How much charge puts AlN¹⁹⁺'s 1sσ level at −112.5?

An electron in ℝ³ has H = −½Δ − λ(13/r_A + 7/r_B) in atomic units, with A and B fixed 0.2 apart. 1sσ is the lowest level with axial angular momentum 0. We enclose the coupling λ at which its energy is −112.5.

Bounds are rounded outwards (lower ones down, upper ones up), and the denominator ⟨P·WP⟩ is rounded down. Gaps come from the printed bounds.

Put ξ = (r_A+r_B)/0.2, η = (r_B−r_A)/0.2 and ψ = e^(−1.5ξ)P(ξ,η). Times 2r_Ar_B, the equation becomes LP = λWP, with W = 4ξ + 1.2η ≥ 2.8 and
LP = −(ξ²−1)(P_ξξ − 3P_ξ) − 2ξ(P_ξ − 1.5P) − (1−η²)(P_ηη − 2.25P) + 2ηP_η.
L is symmetric for the weight e^(−3ξ), under which ξ and η are independent, with ⟨ξ⟩ = 4/3, ⟨ξ²⟩ = 17/9, ⟨ξ³⟩ = 26/9, ⟨ξ⁴⟩ = 131/27, ⟨η²⟩ = 1/3, ⟨η⁴⟩ = 1/5, ⟨η⁶⟩ = 1/7, ⟨η⁸⟩ = 1/9 and ⟨η¹⁰⟩ = 1/11.

λ is the lowest eigenvalue of this problem, and Temple's bound needs a floor ρ under the second. The values of 1/λ are the eigenvalues of the attraction relative to −½Δ + 112.5. For one charge Z they are (1/15)Z times 1 (once), 1/2, 1/3, …, from hydrogen's levels at m = 0. By Weyl's inequality, the sum's second is at most A's second plus B's first. So 1/λ₂ ≤ (13/15)(1/2) + (7/15)(1), and ρ = 10/9 will do. Adding the two top ones already gives λ ≥ 3/4.

L acts as
L(1) = 2.25 + 3ξ − 2.25η²,
L(η) = 4.25η + 3ξη − 2.25η³,
L(η²) = −2 + 8.25η² + 3ξη² − 2.25η⁴,
L(η³) = −6η + 14.25η³ + 3ξη³ − 2.25η⁵,
L(ξ) = −3 + 0.25ξ + 6ξ² − 2.25ξη²,
so P = 8 + ξ + 6η + 5η² + 2η³ has LP = 5 + 24.25ξ + 13.5η + 6ξ² + 18ξη + 23.25η² + 12.75ξη² + 15η³ + 6ξη³ − 11.25η⁴ − 4.5η⁵ and WP = 32ξ + 9.6η + 4ξ² + 25.2ξη + 7.2η² + 20ξη² + 6η³ + 8ξη³ + 2.4η⁴.
Then ⟨P·LP⟩/⟨P·WP⟩ ≈ 796.473/832.088, the mean, is between 0.9571 and 0.9572, so λ ≤ 0.9572. The residual f = LP − 0.96WP is
5 − 6.47ξ + 4.284η + 2.16ξ² − 6.192ξη + 16.338η² − 6.45ξη² + 9.24η³ − 1.68ξη³ − 13.554η⁴ − 4.5η⁵.
Averaged over η, f² is about 84.121 − 177.01ξ + 128.76ξ² − 37.238ξ³ + 4.6656ξ⁴, and its exact coefficients give ⟨f²⟩ ≤ 6.39. The variance is at most ⟨f²/W⟩/⟨P·WP⟩, and W ≥ 2.8 puts that under 6.39/(2.8×832.088) ≤ 0.00275. Temple's bound, mean − variance/(ρ − mean), is λ ≥ 0.9571 − 0.00275/(10/9 − 0.9572) ≥ 0.939.

Goerisch's device recovers what W ≥ 2.8 wastes: for any polynomial w, ⟨f²/W⟩ ≤ 2⟨fw⟩ − ⟨Ww²⟩ + ⟨(f−Ww)²⟩/2.8. From 2.29 at w = 0, the best w of degrees (0,1) in ξ and η gives 1.74 (λ ≥ 0.9435), (1,2) gives 1.27 (λ ≥ 0.9471), (1,4) gives 1.09 (λ ≥ 0.9485), (2,6) gives 0.991 (λ ≥ 0.9493) and (4,8) gives 0.976 (λ ≥ 0.9494).

At w = 0, dropping any term but the 8 from 8 + ξ + 6η + 5η² + 2η³ leaves [0.688, 0.998] without 6η, [0.612, 0.978] without 5η², [0.910, 0.961] without 2η³ and [0.922, 0.958] without ξ.

Lehmann's method maximizes Temple's bound over all P of given degrees in ξ and η, still with ρ = 10/9. The small w has the same degrees as P, and the large w, which the gap refers to, one more in ξ and two more in η. Each row raises whichever degree turns out to help more.
degrees | λ ≥ (small w) | λ ≥ (large w) | λ ≤ | gap/λ | time
(0,0) | 0.160 | 0.561 | 1.032 | 49% | 2 ms
(0,1) | 0.613 | 0.776 | 0.980 | 21% | 3 ms
(0,2) | 0.897 | 0.925 | 0.959 | 3.6% | 5 ms
(0,3) | 0.926 | 0.942 | 0.958 | 1.7% | 7 ms
(1,3) | 0.9516 | 0.9535 | 0.9559 | 0.25% | 30 ms
(1,4) | 0.95483 | 0.95533 | 0.95582 | 0.051% | 20 ms
(2,4) | 0.955610 | 0.955693 | 0.955791 | 0.010% | 60 ms
(2,5) | 0.955721 | 0.955756 | 0.955789 | 0.0035% | 80 ms
(3,5) | 0.9557769 | 0.9557819 | 0.9557872 | 0.00055% | 0.1 s

By scaling, charges 13 and 7 at the distance 0.2λ have the energy (−112.5)/λ². By the virial theorem, distance times energy falls as they part, so AlN¹⁹⁺ at 0.2 has 1sσ below (−112.5)/0.955788 ≤ −117.7.